⁵¹Ca in the f7/2–p3/2–p1/2–f5/2 shell model with a contact force, spin 5/2

⁵¹Ca is modelled as eleven neutrons outside an inert ⁴⁰Ca core, in the finite basis of the orbits 0f7/2, 1p3/2, 1p1/2 and 0f5/2 at ε = 0, 2.1, 4 and 6.5 MeV. They interact only through the contact force −C b³ δ(r₁ − r₂), for oscillator orbitals of length b, with C = 60 MeV. Bound E, the lowest of the 1,965 levels with spin I = 5/2.

Bounds are rounded outwards (lower ones down, upper ones up). Gaps come from the printed numbers, and each set of other percentages is rounded to sum to 100%, counting any unlisted rest.

Some diagonal elements of the interaction V, in MeV:
f7/2–f7/2, J = 0, 2, 4, 6: −2.92, −0.69, −0.34, −0.17
f7/2–p3/2, J = 2…5: −0.84, 0, −0.26, 0
f7/2–p1/2, J = 3, 4: 0, −0.37
p3/2–p3/2, J = 0, 2: −2.16, −0.43
p3/2–p1/2, J = 1, 2: 0, −0.86
p1/2–p1/2, J = 0: −1.08
Between J = 0 pairs in f7/2, p3/2, p1/2, f5/2, V ≈ [−2.92, −1.16, −0.82, −2.53; −1.16, −2.16, −1.53, −1.01; −0.82, −1.53, −1.08, −0.71; −2.53, −1.01, −0.71, −2.19].

Average over all determinants of (f7/2)⁸ (p3/2)³. Pair counts times means of the unrounded V are 28·(−0.417) for f7/2–f7/2, 24·(−0.205) for f7/2–p3/2 and 3·(−0.720) for p3/2–p3/2. With Σε = 6.3, this centroid, taken without regard to spin, is −12.46.

H is the sum over 55 pairs of V + (ε₁ + ε₂)/10, whose lowest eigenvalues are at least −5.769 (J = 0), −2.009 (J = 2), −1.583 (J = 0) and −1.132 (J = 4). So E ≥ 55·(−5.769) ≥ −317.30. By Sasaki's bound one pair state holds at most (11 − 1)/2 = 5 pairs, so filling the multiplets gives E ≥ 5·(−5.769) + 25·(−2.009) + 5·(−1.583) + 20·(−1.132) ≥ −109.63.

Minimizing ⟨H⟩ over two-body density matrices that obey necessary conditions gives a lower bound. Coupled to good angular momentum, the matrix has 94 entries, with ⟨I²⟩ = 35/4 (which fixes the spin only on average). D, Q and G require ⟨O†O⟩ ≥ 0 for O = aa, a†a† and a†a, and T1 and T2 require ⟨O†O + OO†⟩ ≥ 0 for a†a†a† and a†a†a, in blocks labelled by the rank of O. Where a row's optimum clearly violates a block not yet imposed, one is named.
conditions | blocks, largest size | E ≥ | gap | violated eigenvalue | time
D | 7, 8 | −190.09 | 2843% | G(1): −7.0 | 50 ms
DQ | 14, 8 | −126.27 | 1825% | G(1): −3.5 | 80 ms
DG | 15, 13 | −16.48 | 74% | Q(0): −0.18 | 0.1 s
DQG | 22, 13 | −16.16 | 69% | T1(3/2): −0.067 | 0.1 s
+T1 | 31, 28 | −15.97 | 66% | T2(3/2): −0.024 | 0.4 s
+T2 | 41, 89 | −15.54 | 59% | – | 4 s
From above, diagonalization (13,392 states, 4 s) gives −11.83. So −15.54 ≤ E ≤ −11.83 MeV, with the lower bound from the +T2 row, whose own certificate isn't printed. Gaps to that upper bound are shares of 6.27 MeV, the depth of V's lowest eigenvalue.

In the trial state, the DQG certificate's squares make up its gap of 4.33 MeV (G 81%, D 16%, Q 3%). Of its 8 G blocks, these matter most. Listed, from unrounded values, are the lowest eigenvalue at the DQ optimum, the MeV lost if the block is dropped, its squares' value in the trial state, and the main transitions in its leading square.
block | eigenvalue | loss | value | transitions
(1) | −3.50 | 9.7 | 1.39 | 34% f5/2→f5/2, 32% f5/2→f7/2, 18% f7/2→f7/2
(3) | −3.50 | 1.5 | 1.26 | 68% f7/2→f7/2, 12% p3/2→f7/2, 7% p1/2→f7/2
(2) | −3.50 | 0.39 | 0.72 | 53% f5/2→f7/2, 9% f5/2→p1/2, 9% p1/2→p3/2
(4) | −2.20 | 0.15 | 0.13 | 70% f5/2→f7/2, 13% p1/2→f7/2, 11% f5/2→p3/2

The orbits' occupations (uncertified), and the number of pairs in the fullest J = 0 state:
optimum | f7/2 | p3/2 | p1/2 | f5/2 | pairs
DQ | 5.00 | 2.00 | 1.00 | 3.00 | 22.22
DQG | 7.38 | 2.77 | 0.40 | 0.45 | 1.65
+T1 | 7.27 | 2.80 | 0.47 | 0.46 | 1.73
+T2 | 7.31 | 2.80 | 0.45 | 0.44 | 1.68
diagonalization | 7.52 | 2.04 | 0.27 | 1.17 | 1.54

The lowest level of each of these spins, with the same H, has these two lower bounds and upper bound:
I | DQG | +T2 | E ≤
1/2 | −16.67 | −16.19 | −13.45
3/2 | −16.49 | −15.97 | −14.28
5/2 | −16.16 | −15.54 | −11.83
7/2 | −15.68 | −14.91 | −12.54
9/2 | −15.05 | −14.07 | −9.54
11/2 | −14.27 | −13.01 | −9.51
13/2 | −13.33 | −11.72 | −7.49
These figures can't order I = 1/2, 5/2 or 7/2 against I = 3/2. Above the I = 3/2 level, I = 9/2 lies at 0.21 to 6.43, I = 11/2 lies at 1.27 to 6.46 and I = 13/2 lies at 2.56 to 8.48 MeV. A mixture of the I = 3/2 and 7/2 trial states has the same ⟨I²⟩ as I = 5/2 and an energy of at most −13.55, so no further positivity condition could lift that spin's bound above that energy.